Pairing of 19 active spin-½ fermions in an evenly spaced ladder of 6-fold levels: quasi-spin bounds

The model keeps five levels at ε = 0, 1, 2, 3, 4 (in model units), with room for 3, 3, 3, 3, 3 time-reversed pairs. Of the 19 spin-½ fermions, one in level 2 stays unpaired (seniority 1), and its fixed energy 1 is left out. With p_j pairs in level j, and S₊ = Σ S_j₊ creating a pair in any state,
H = 2 p₂ + 4 p₃ + 6 p₄ + 8 p₅ − G S₊S₋, G = 0.8.
Bound the lowest energy E in this sector.

Bounds are rounded outwards (lower ones down, upper ones up), and the terms that go into them to the safe side. Gaps come from the printed numbers, unless stated otherwise.

Blocking leaves Ω = 3, 2, 3, 3, 3 places for 9 pairs. The levels are quasi-spins 3/2, 1, 3/2, 3/2, 3/2, with S_j₊S_j₋ = p_j(Ω_j − p_j + 1). The Fermi sea p = (3, 2, 3, 1, 0) gives E ≤ 22 − 0.8·(3·1 + 2·1 + 3·1 + 1·3) = 13.2. The total quasi-spin is ≤ 7, so its Casimir gives S₊S₋ ≤ 9·6 = 54 and E ≥ 22 − 0.8·54 = −21.2. The state φ that attains 54 fills each level to 9/14, and has energy (9/14)·58 − 43.2 ≤ −5.91.

Cauchy–Schwarz. Here the hole ordering S₊S₋ = S₋S₊ + 4 does better. With weights w = 0.2, 0.16, 0.22, 0.21, 0.21 of sum 1, S₋S₊ ≤ Σ S_j₋S_j₊/w_j, so H ≥ Σ f_j(p_j) − 3.2 with convex f_j:
f₁ = −(0.8/0.2)(p + 1)(3 − p), increments −4.00, 4.00, 12.00
f₂ = 2 p − (0.8/0.16)(p + 1)(2 − p), increments 2.00, 12.00
f₃ = 4 p − (0.8/0.22)(p + 1)(3 − p), increments 0.36, 7.64, 14.91
f₄ = 6 p − (0.8/0.21)(p + 1)(3 − p), increments 2.19, 9.81, 17.43
f₅ = 8 p − (0.8/0.21)(p + 1)(3 − p), increments 4.19, 11.81, 19.43
The 9 smallest increments end at 11.81 (next: 12.00) and give p = (2, 1, 2, 2, 2), so E ≥ −12 − 8 − 2.91 + 0.571 + 4.571 − 3.2 ≥ −20.97.

Schur complement. The state φ draws 9 of 14 places without replacement, so its energy variance is (9·5/13)·[356/14 − (58/14)²] ≤ 28.611. Orthogonal to φ the quasi-spin is ≤ 6, so S₊S₋ ≤ 8·5 and H ≥ 22 − 0.8·40 = −10. With φ's energy rounded down, the lower root of (−5.915 − E)(−10 − E) = 28.611 gives E ≥ −13.69.

Two-level pieces. Write H as a sum of four pieces, each with one step of the spectrum and a share of G, so that E is at least the sum of their minima. With q pairs above level k, a piece is tridiagonal in q, for two quasi-spins that Perron–Frobenius makes maximal.
k | piece | quasi-spins | q | lowest ≥
1 | 2 q − 0.144 S₊S₋ | 3/2, 11/2 | 6 to 9 | 5.478
2 | 2 q − 0.208 S₊S₋ | 5/2, 9/2 | 4 to 9 | −0.658
3 | 2 q − 0.24 S₊S₋ | 4, 3 | 1 to 6 | −6.277
4 | 2 q − 0.208 S₊S₋ | 11/2, 3/2 | 0 to 3 | −8.246
Piece 1 has diagonal (6.384, 8.384, 10.96, 14.112) and off-diagonal −0.144·(√105, √128, 9). Shifted by −5.478, its pivots are 0.906, 0.503, 0.203, 0.38 > 0.
Piece 2 has diagonal (1.968, 3.136, 5.136, 7.968, 11.632, 16.128) and off-diagonal −0.208·(√125, √192, √189, √128, √45). Shifted by 0.658, its pivots are 2.63, 1.73, 1.01, 0.491, 1.01, 15 > 0.
Piece 4 has diagonal (−5.616, −5.28, −4.112, −2.112) and off-diagonal −0.208·(9, √128, √105). Shifted by 8.246, its pivots are 2.63, 1.63, 0.744, 0.028 > 0.
Summing all four, E ≥ −9.71.

Barta. No off-diagonal element of H is positive, so E is at least the least local energy Hψ/ψ of any ψ > 0. With the amplitude Π x_j^p_j on each placement of the 9 pairs, Hψ/ψ = Σ 2ε_j p_j − G[9 + (Σ p_j/x_j)(Σ (Ω_j − p_j) x_j)]. For x = 1, 0.866, 0.751, 0.62, 0.503, the five lowest of the 91 fillings p and the highest are
(0, 2, 1, 3, 3): 50 − 0.8·(9 + 14.444·4.502) ≥ −9.23
(0, 0, 3, 3, 3): 54 − 0.8·(9 + 14.798·4.732) ≥ −9.22
(1, 2, 0, 3, 3): 46 − 0.8·(9 + 14.113·4.253) ≥ −9.22
(3, 2, 0, 1, 3): 34 − 0.8·(9 + 12.887·3.493) ≥ −9.22
(3, 2, 3, 1, 0): 22 − 0.8·(9 + 10.9171·2.749) ≥ −9.21
(0, 2, 3, 3, 1): 42 − 0.8·(9 + 13.131·4.006) ≥ −7.29
So E ≥ −9.23.

The projected BCS state (S₁₊ + 0.85 S₂₊ + 0.72 S₃₊ + 0.59 S₄₊ + 0.49 S₅₊)⁹|blocked⟩/9! has a squared norm of about 4.85, the t⁹ coefficient of (1 + t)³ (1 + 0.7225 t)² (1 + 0.5184 t)³ (1 + 0.3481 t)³ (1 + 0.2401 t)³. It has ⟨p⟩ ≈ 2.41, 1.48, 2.01, 1.70, 1.40 and, from unrounded values, Σ 2ε_j⟨p_j⟩ ≤ 32.3974 and ⟨S₊S₋⟩ ≥ 50.99934, so E ≤ 32.3974 − 0.8·50.99934 ≤ −8.4020. Barta's least and greatest local energies Hψ/ψ for a converged ψ > 0 (91 components, 20 ms) give −8.4050 ≤ E ≤ −8.4049, with ⟨p⟩ ≈ 2.41, 1.49, 2.00, 1.71, 1.40. That upper bound is a gain of 21.6049 on the sea, of which this projected state misses 0.013%.

The column G = 0.8 gives the gap from each lower bound above to −8.4049, as a share of that gain. The other two use their own gains, and retuned, unrounded bounds.
method | G = 0.2 | G = 0.8 | G = 3.2 | time
Casimir | 519% | 59% | 12% | <1 ms
Cauchy–Schwarz | 135% | 58% | 50% | 30 ms
Schur | 460% | 24% | 0.25% | <1 ms
two-level pieces | 116% | 6.0% | 0.29% | 50 ms
Barta | 73% | 3.8% | 0.19% | 30 ms